Ground-state bootstrap of a chain of double wells

On the whole of ℝ³, with ħ = 1, H = ½(p_x² + p_y² + p_z²) + V and
  V = −(x² + y² + z²) + 0.25(x⁴ + y⁴ + z⁴) + 0.25[(x − y)² + (y − z)²].
Bound the ground energy E₀ on both sides.

Bounds, including derived ones, are rounded outwards (lower ones down, upper ones up). Widths and growth factors come from the printed numbers.

Expanded, V = 0.25x⁴ + 0.25y⁴ + 0.25z⁴ − 0.75x² − 0.5xy − 0.5y² − 0.5yz − 0.75z². The ground state is invariant under (x, y, z) → (−x, −y, −z) and (x, z) → (z, x). The partial derivatives of V are
  V_x = x³ − 1.5x − 0.5y
  V_y = y³ − 0.5x − y − 0.5z
  V_z = z³ − 0.5y − 1.5z
Stationarity, ⟨[H, O]⟩ = 0, gives
  O = xp_x: ⟨p_x²⟩ = ⟨x⁴⟩ − 1.5⟨x²⟩ − 0.5⟨xy⟩
  O = yp_y: ⟨p_y²⟩ = ⟨y⁴⟩ − 0.5⟨xy⟩ − ⟨y²⟩ − 0.5⟨yz⟩
  O = xp_y − yp_x: −⟨x³y⟩ + ⟨xy³⟩ − 0.5⟨x²⟩ + 0.5⟨xy⟩ − 0.5⟨xz⟩ + 0.5⟨y²⟩ = 0
  O = yp_z − zp_y: −⟨y³z⟩ + ⟨yz³⟩ + 0.5⟨xz⟩ − 0.5⟨y²⟩ − 0.5⟨yz⟩ + 0.5⟨z²⟩ = 0
So E₀ = ⟨ε⟩, with ε = 0.75x⁴ + 0.75y⁴ + 0.75z⁴ − 1.5x² − xy − y² − yz − 1.5z².

Every state has ⟨O†O⟩ ≥ 0, and the ground state also has ⟨O†[H, O]⟩ ≥ 0, as O cannot lower its energy. For O = ∂_x + W, with a polynomial W, these are ⟨P⟩ ≥ 0 and ⟨N⟩ ≥ 0, where
  P = xV_x + W² − W_x, N = ½V_xx − 2WV_x + 0.5|∇W|², and likewise in the other variables.

From below:
  O = ∂_x + 0.6x − 0.4y − 0.1z: P₁ = x⁴ − 1.14x² − 0.98xy − 0.12xz + 0.16y² + 0.08yz + 0.01z² − 0.6
  O = ∂_y − 0.4x + 0.8y − 0.4z: P₂ = y⁴ + 0.16x² − 1.14xy + 0.32xz − 0.36y² − 1.14yz + 0.16z² − 0.8
  O = ∂_z − 0.1x − 0.4y + 0.6z: P₃ = z⁴ + 0.01x² + 0.08xy − 0.12xz + 0.16y² − 0.98yz − 1.14z² − 0.6
  ε − 0.5P₁ − 0.5P₂ − 0.5P₃ = 0.25x⁴ + 0.25y⁴ + 0.25z⁴ − 1.015x² + 0.02xy − 0.04xz − 0.98y² + 0.02yz − 1.015z² + 1
This equals −2.25 + Σ vᵀGv, where the positive pivots of G's Gaussian elimination show that it is a sum of squares:
  v = (z², y², x², 1), G = [0.25, 0, 0, −0.523; 0, 0.25, 0, −0.501; 0, 0, 0.25, −0.523; −0.523, −0.501, −0.523, 3.25], pivots ≈ 0.25, 0.25, 0.25, 0.058
  v = (z, y, x), G = [0.031, 0.01, −0.02; 0.01, 0.022, 0.01; −0.02, 0.01, 0.031], pivots ≈ 0.031, 0.019, 0.0037
Hence E₀ ≥ −2.25.

From above:
  O = ∂_x + 1.4x − 0.1y: N₄ = −2.8x⁴ + 0.2x³y + 5.7x² + 1.1xy − 0.1y² + 0.235
  O = ∂_y − 0.1x + 1.4y − 0.1z: N₅ = 0.2xy³ − 2.8y⁴ + 0.2y³z − 0.1x² + 1.2xy − 0.2xz + 4.3y² + 1.2yz − 0.1z² + 0.49
  O = ∂_z − 0.1y + 1.4z: N₆ = 0.2yz³ − 2.8z⁴ − 0.1y² + 1.1yz + 5.7z² + 0.235
  −ε − 0.3N₄ − 0.4N₅ − 0.3N₆ = 0.09x⁴ − 0.06x³y − 0.08xy³ + 0.37y⁴ − 0.08y³z − 0.06yz³ + 0.09z⁴ − 0.17x² + 0.19xy + 0.08xz − 0.66y² + 0.19yz − 0.17z² − 0.337
This equals −0.92 + vᵀGv:
  v = (z², yz, y², xz, xy, x², 1), G = [0.09, −0.03, −0.016, 0, −0.01, −0.007, −0.085; −0.03, 0.032, −0.04, 0.01, 0.027, −0.01, 0.095; −0.016, −0.04, 0.37, −0.027, −0.04, −0.016, −0.33; 0, 0.01, −0.027, 0.014, 0.01, 0, 0.04; −0.01, 0.027, −0.04, 0.01, 0.032, −0.03, 0.095; −0.007, −0.01, −0.016, 0, −0.03, 0.09, −0.085; −0.085, 0.095, −0.33, 0.04, 0.095, −0.085, 0.583], pivots ≈ 0.090, 0.022, 0.27, 0.0093, 0.0052, 0.024, 0.033
Hence E₀ ≤ 0.92.

Give weight 1 to x, y and z and weight 2 to each momentum. Both conditions, for all O up to a total weight, and stationarity, for products of two such O, form a semidefinite program in the moments. Its least and greatest ⟨H⟩ bound E₀, and its duals are checked exactly. The width between the bounds is relative to the zero-point energy, E₀ − min V ≈ 2.74.

constraints | free moments | lower | upper | width | seconds
⟨V⟩ with position moments only | 13 | −3.0001 | none | — | 0.02
weight 2, without ⟨O†[H, O]⟩ ≥ 0 | 12 | −2.01 | none | — | 0.03
weight 2 (13 operators) | 12 | −2.01 | 0.67 | 0.98 | 0.04
weight 3 (32 operators) | 32 | −0.38 | 0.28 | 0.24 | 0.1
weight 4 (71 operators) | 65 | −0.2690 | −0.11 | 0.058 | 0.7
weight 5 (140 operators) | 129 | −0.26337 | −0.236 | 0.010 | 8
weight 6 (259 operators) | 225 | −0.2632347 | −0.26286 | 1.4×10⁻⁴ | 78

Trial states give E₀ ≤ −0.179 (Hartree product) and E₀ ≤ −0.2632272 (24 oscillator states a variable). The bootstrap's upper bound passes the first at weight 5.

With constraints left out at weight 4, each bound's distance from the opposite end of the best interval, [−0.2632347, −0.2632272], grows by the factor in brackets:

restriction | lower | upper
momenta appear in no product | −0.49 (×39) | 0.54 (×5.2)
no O above weight 2 mixes variables | −0.289 (×4.5) | 0.01 (×1.8)
⟨O†O⟩ only to weight 3 | −0.347 (×15) | 0.09 (×2.3)
no O of weight 4 acts on x or z | −0.354 (×16) | 0.21 (×3.1)
no O of weight 4 acts on y | −0.300 (×6.4) | 0.04 (×2.0)

The same constraints bound other means. The further columns are uncertified.

mean of | certified at weight 4 | a loose optimum at weight 2, without ⟨O†[H, O]⟩ ≥ 0 | Hartree product state
x² | [1.08, 1.40] | 2.026 | 1.36
y² | [1.00, 1.40] | 1.98 | 1.37
xy | [0.57, 1.07] | 1.52 | 0.98
xz | [0.37, 1.00] | 1.34 | 0.94
x⁴ | [2.42, 3.37] | 4.105 | 3.24
p_x² | [0.49, 0.74] | 0.30 | 0.71

The loose optimum has ⟨x⁴⟩/⟨x²⟩² = 1.00, as if |x| took a single value, while the true ratio is in [1.2, 2.9]. O = x + 0.89y + z − 0.02x³ − 0.12x²y − 0.05x²z − 0.05xz² − 0.12yz² − 0.02z³ has zero mean, ⟨O[H, O]⟩ ≤ 0.8462 and ⟨O²⟩ ≥ 3.6662, so E₁ − E₀ ≤ 0.231 (diagonalization gives 0.112). The variance of y is at least 1, so the dipole sum rule makes its polarizability at least 4 × 1² ≥ 4.000.